Boundary terms in a cluster bound for the Hubbard model on the tetragonal lattice of chains at n = 1

Spin-½ electrons move on an infinite three-dimensional lattice. The bond vectors, in the lattice basis, are of two types:
  α (chains): (1,0,0), with t = 1
  β (between chains): (0,1,0), (0,0,1), with t = 0.5
Each site has six bonds.

  H = −Σ_bonds t T_ij + Σ_sites (U/2) q_i²,

with T_ij = Σ_σ (c†_iσ c_jσ + h.c.) and q_i = n_i − 1. Here U = 2. There is n = 1 electron per site, and e is the ground-state energy per site.

Take the cluster 000 001 100 101 200 201, with sites numbered 1 to 6 in that order. Sites are named by position, so 100 is the site at (1,0,0). Which equalities between the means of equivalent operators raise its lower bound on e most, starting from equal weights?

Bounds are rounded outwards (lower ones down, upper ones up). Gaps and percentages come from the printed numbers.

Averaging a ground state over the lattice's symmetries keeps its energy and gives equivalent terms equal means. So if a cluster operator h has the same total coefficient, for each type of term, as one cell of H, then e = ⟨h⟩, which is at least the lowest level λ of h over all sectors of particle number and Sᶻ. Particle–hole symmetry makes a chemical potential unnecessary. A cluster's means refer to the lowest state of h, or to a mixture if there are several. The cluster has the bonds α 13 24 35 46, β 12 34 56. Equal weights give
  h = −0.25(T_13 + T_24 + T_35 + T_46) − (1/3)(T_12 + T_34 + T_56) + (1/6)(q_1² + q_2² + q_3² + q_4² + q_5² + q_6²),
and e ≥ −1.6612. The largest sector has 400 states. Some of the means that should agree are (uncertified)
  q_1² 0.372, q_3² 0.314;
  T_12 1.254, T_34 0.515.

Upper bounds come from trial states. Uncorrelated sites, filled at random so as to minimize just the on-site terms, have energy 0. A Hartree–Fock state in a doubled cell (local spins up to 0.19, hardly any net spin) gives e ≤ −0.9547. Separate rods holding 2/3 of the bonds, in matrix-product states of bond dimension 50, give e ≤ −0.7183. A gap is the distance from a lower bound to −0.9547, relative to the energy 0.9547 gained over the uncorrelated sites.

If operators F and G are equivalent in the lattice, a multiple of F − G may be added to h, and the best one forces ⟨F⟩ = ⟨G⟩. Below, operators are averaged over the permutations generated by (1 2)(3 4)(5 6) and (1 5)(2 6). We write S_i for the spin at i, X_ij = Σ_σ (c†_iσ c_jσ + h.c.)(n_i,−σ − ½), Y_ij = Σ_σ (c†_iσ c_jσ + h.c.)(n_i,−σ − n_j,−σ)² and S_ij = ½ c†_i σ c_j + h.c. (σ being the Pauli matrices). For the five types of operator whose means disagree most, among simple ones on up to three orbitals, imposing just the most violated relation gives
  T_12 − T_34, with mean 0.739: e ≥ −1.6178;
  Y_12 − Y_34, with mean 0.512: e ≥ −1.6202;
  S_3·S_14 − S_1·S_23, with mean 0.249: e ≥ −1.6345;
  q_3² T_12 − q_1² T_34, with mean 0.193: e ≥ −1.6462;
  q_3 T_14 − q_1 T_23, with mean 0.152: e ≥ −1.6392.
Each step below makes such trials and keeps the best, reoptimizing all coefficients. An arrow is a translation, and ~ another symmetry.
step | F | G | their sites | ⟨F⟩, ⟨G⟩ before | both after | lower bound | its rise as a share of the starting gap
1 | T_12 | T_34 | 000 001 → 100 101 | 1.254, 0.515 | 1.362 | −1.6178 | 6.1%
2 | q_3² | q_1² | 100 → 000 | 0.364, 0.309 | 0.341 | −1.6092 | 1.2%
3 | X_14 | X_32 | 000 101 ~ 100 001 | 0.130, 0.108 | 0.114 | −1.6078 | 0.2%
4 | q_1² q_2² | q_3² q_4² | 000 001 → 100 101 | 0.251, 0.248 | 0.250 | −1.6076 | 0.03%
5 | S_1·S_23 | S_3·S_14 | 000 001 100 ~ 100 000 101 | 0.014, 0.011 | 0.011 | −1.6076 | 0%

Steps 3, 4 and 5 bring in operators that h did not contain. Rounded to three decimals, the final certificate adds to h
  0.232(T_12 − T_34) + 0.381(q_3² − q_1²) + 0.091(X_14 − X_32) + 0.106(q_1² q_2² − q_3² q_4²) + 0.024(S_1·S_23 − S_3·S_14).
With 0, 1, 2, … electrons the lowest levels are about 1.00, −0.005, −0.93, −1.25, −1.50, −1.55, −1.608, −1.55, −1.50, −1.25, −0.93, −0.005, 1.00. The proved minimum gives e ≥ −1.6076.

Optimizing the weights of H's terms imposes 2 relations and gives −1.6092. Whole families, with P_ij = c†_i↑ c†_i↓ c_j↓ c_j↑ + h.c. and R_kij = c†_k↑ c†_k↓ (c_i↓ c_j↑ + c_j↓ c_i↑) + h.c., add to that:
family | more relations | lower bound | share of that gap closed
+ X_ij | 1 | −1.6078 | 0.2%
+ q_k² T_ij | 2 | −1.6079 | 0.2%
+ Y_ij | 1 | −1.6080 | 0.2%
+ S_k·S_ij | 1 | −1.6082 | 0.2%
+ R_kij | 1 | −1.6084 | 0.1%
+ q_i² q_j² | 1 | −1.6086 | 0.1%
+ P_ij | 1 | −1.6086 | 0.1%
+ q_k T_ij | 1 | −1.6087 | 0.1%
+ q_i q_j | 1 | −1.6088 | 0.1%
+ the families on up to two orbitals together | 6 | −1.6074 | 0.3%
+ the families on up to three orbitals together | 14 | −1.6074 | 0.3%
The first eight families' largest mismatches at the optimized weights are X_14 0.130 against X_32 0.108; q_3² T_24 0.124 against q_1² T_24 0.099; Y_12 1.314 against Y_34 1.287; S_1·S_23 0.030 against S_3·S_14 0.005; R_123 0.188 against R_314 0.176; q_1² q_2² 0.252 against q_3² q_4² 0.245; P_12 0.214 against P_34 0.204; q_3 T_14 −0.176 against q_1 T_23 −0.188.
The families q_k² S_i·S_j and S_i·S_j, with four relations in all, gain next to nothing alone and have no row. The last row took 0.2 s from a warm start, and the five chosen relations reach 99.6% of its gain over their starting point.

The gap 0.6527 of the best bound splits among the terms of H by the difference of their uncertified means:
term | coefficient per site | mean in the bound | in the best trial state | part of the gap
q_i² | 1 | 0.344 | 0.429 | 0.085
T_ij on α bonds | −1 | 0.558 | 1.010 | −0.452
T_ij on β bonds | −1 | 1.393 | 0.373 | 1.020

Result: −1.6074 ≤ e ≤ −0.9547, a gap of 68%. The lower bound comes from adding the families on up to two orbitals together, by a separate certificate that is not shown.